Cluster expansion of a lattice gas on the breathing square lattice: how to share the energy among clusters

The infinite breathing square lattice has sites (0,0), (3,0), (0,3), (3,3), repeated with periods (7,0) and (0,7), with metric R² = x² + y². Each site has an occupation n = 0 or 1, and H = Σ V nᵢnⱼ + Σ W nᵢnⱼnₖ − Σ μ nᵢ, counting each pair once, with couplings labelled by symmetry class. W acts on every image of the right triangle (0,0), (3,0), (0,3) (1 per site).

class | R² | example | pairs per site
1 | 9 | (0,0) to (3,0) | 1
2 | 16 | (−4,0) to (0,0) | 1

Bound the ground-state energy per site, E₀, for (V₁, V₂, W, μ) = (4, 3, 2, 16), (8, −1, −2, 10) and (−5, 4, −1, 3).

With spatial averages θ = ⟨n⟩, P = ⟨nᵢnⱼ⟩ and T = ⟨nᵢnⱼnₖ⟩, the energy per site is E = V₁P₁ + V₂P₂ + WT − μθ. If a cluster's energy ε averages to E over its symmetry images, then E₀ ≥ min ε. Equal shares divide each coefficient by the number of such terms in the cluster. Optimized shares, from a linear program, move weight between terms that are congruent under the lattice's symmetries. Consistent marginals also allow differences of congruent products that are not in H, which average to zero too. Every bound is checked exactly on all states. The clusters need not be nested, and a site's letter also stands for its value.

sites | cluster | terms in θ, P₁, P₂, T | states up to symmetry
5 | a (0,−4), b (−4,0), c (0,0), d (3,0), e (0,3) | 5, 2, 2, 1 | 20
8 | a (−7,0), b (−4,0), c (0,0), d (3,0), e (−7,3), f (−4,3), g (0,3), k (3,3) | 8, 8, 2, 8 | 76
9 | a (−4,−4), b (0,−4), c (3,−4), d (−4,0), e (0,0), f (3,0), g (−4,3), k (0,3), l (3,3) | 9, 6, 6, 4 | 288
12 | a (−11,0), b (−7,0), c (−4,0), d (0,0), e (3,0), f (7,0), g (−11,3), k (−7,3), l (−4,3), m (0,3), o (3,3), p (7,3) | 12, 10, 6, 8 | 1072

The 5-site cluster can be checked by hand. The table below lists its states up to symmetry, with their sums of the terms in θ, P₁, P₂, T, and their energies.
For (4, 3, 2, 16), equal shares for (θ, P₁, P₂, T) are (−16/5, 2, 3/2, 2), which gives ε₁ ≥ −64/5. Adding (8/15)(d + e) − (67/15)c + (17/10)(a + b), which averages to 0, gives ε₁′ ≥ −25/3.
For (8, −1, −2, 10), equal shares are (−2, 4, −1/2, −2), which gives ε₂ ≥ −8. Adding −(3/4)(d + e) − (5/2)c + 2(a + b), which averages to 0, gives ε₂′ ≥ −11/2.
For (−5, 4, −1, 3), equal shares are (−3/5, −5/2, 2, −1), which gives ε₃ ≥ −39/5. Adding (7/5)(d + e) − (7/5)(a + b), which averages to 0, gives ε₃′ ≥ −5.

abcde | sums of its terms | 10ε₁ | 6ε₁′ | 2ε₂ | 4ε₂′ | 10ε₃ | 10ε₃′
00000 | 0, 0, 0, 0 | 0 | 0 | 0 | 0 | 0 | 0
00001 | 1, 0, 0, 0 | −32 | −16 | −4 | −11 | −6 | 8
00011 | 2, 0, 0, 0 | −64 | −32 | −8 | −22 | −12 | 16
00100 | 1, 0, 0, 0 | −32 | −46 | −4 | −18 | −6 | −6
00101 | 2, 1, 0, 0 | −44 | −50 | 0 | −13 | −37 | −23
00111 | 3, 2, 0, 1 | −36 | −42 | 0 | −16 | −78 | −50
01000 | 1, 0, 0, 0 | −32 | −9 | −4 | 0 | −6 | −20
01001 | 2, 0, 0, 0 | −64 | −25 | −8 | −11 | −12 | −12
01010 | 2, 0, 0, 0 | −64 | −25 | −8 | −11 | −12 | −12
01011 | 3, 0, 0, 0 | −96 | −41 | −12 | −22 | −18 | −4
01100 | 2, 0, 1, 0 | −49 | −46 | −9 | −20 | 8 | −6
01101 | 3, 1, 1, 0 | −61 | −50 | −5 | −15 | −23 | −23
01110 | 3, 1, 1, 0 | −61 | −50 | −5 | −15 | −23 | −23
01111 | 4, 2, 1, 1 | −53 | −42 | −5 | −18 | −64 | −50
11000 | 2, 0, 0, 0 | −64 | −18 | −8 | 0 | −12 | −40
11001 | 3, 0, 0, 0 | −96 | −34 | −12 | −11 | −18 | −32
11011 | 4, 0, 0, 0 | −128 | −50 | −16 | −22 | −24 | −24
11100 | 3, 0, 2, 0 | −66 | −46 | −14 | −22 | 22 | −6
11101 | 4, 1, 2, 0 | −78 | −50 | −10 | −17 | −9 | −23
11111 | 5, 2, 2, 1 | −70 | −42 | −10 | −20 | −50 | −50

For (4, 3, 2, 16), take particles only where x + y ≡ 0, 6 mod 7 (4-site cell). Its moments (θ, P₁, P₂, T) are (1/2, 0, 0, 0), so E₀ ≤ −8. The table gives a lowest state of each cluster under equal shares, and its lower bounds. Gaps, in brackets, are relative to the ordering energy (a uniformly random configuration’s energy minus this one’s), −6 + 8 = 2. Consistent marginals gain nothing over optimized shares on these clusters.

sites | lowest state | equal | optimized
5 | 11011 | −64/5 (240%) | −25/3 (17%)
8 | 10111101 | −19/2 (75%) | −8
9 | 111101110 | −82/9 (56%) | −8
12 | 101011110101 | −133/15 (43%) | −8

So E₀ = −8. On 5 sites equal shares pick 11011, which, averaged over the cluster's symmetries, gives ⟨c⟩ = 0 but ⟨d⟩ = 1, although these are congruent.

For (8, −1, −2, 10), take particles only where x + y ≡ 0 mod 2 (8-site cell). Its moments are (1/2, 0, 1/2, 0), so E₀ ≤ −11/2. Gaps, in brackets, are relative to the ordering energy, −7/2 + 11/2 = 2. Consistent marginals gain nothing over optimized shares on these clusters. An entry “same” repeats the bound to its left.

sites | lowest state | equal | optimized
5 | 11011 | −8 (125%) | −11/2
8 | 01101001 | −11/2 | same
9 | 110110001 | −56/9 (36%) | −11/2
12 | 101101110011 | −167/30 (3.3%) | −11/2

So E₀ = −11/2.

For (−5, 4, −1, 3), take the full lattice. Its moments are (1, 1, 1, 1), so E₀ ≤ −5. Gaps, in brackets, are relative to the ordering energy, −15/8 + 5 = 25/8. Consistent marginals gain nothing over optimized shares on these clusters.

sites | lowest state | equal | optimized
5 | 00111 | −39/5 (90%) | −5
8 | 10111011 | −47/8 (28%) | −5
9 | 011111111 | −6 (32%) | −5
12 | 011110011110 | −17/3 (21%) | −5

So E₀ = −5. On 5 sites equal shares pick 00111, which gives ⟨a⟩ = 0 but ⟨d⟩ = 1.

The linear programs for the two largest clusters took 0.1 s on 9 sites and 0.4 s on 12 sites.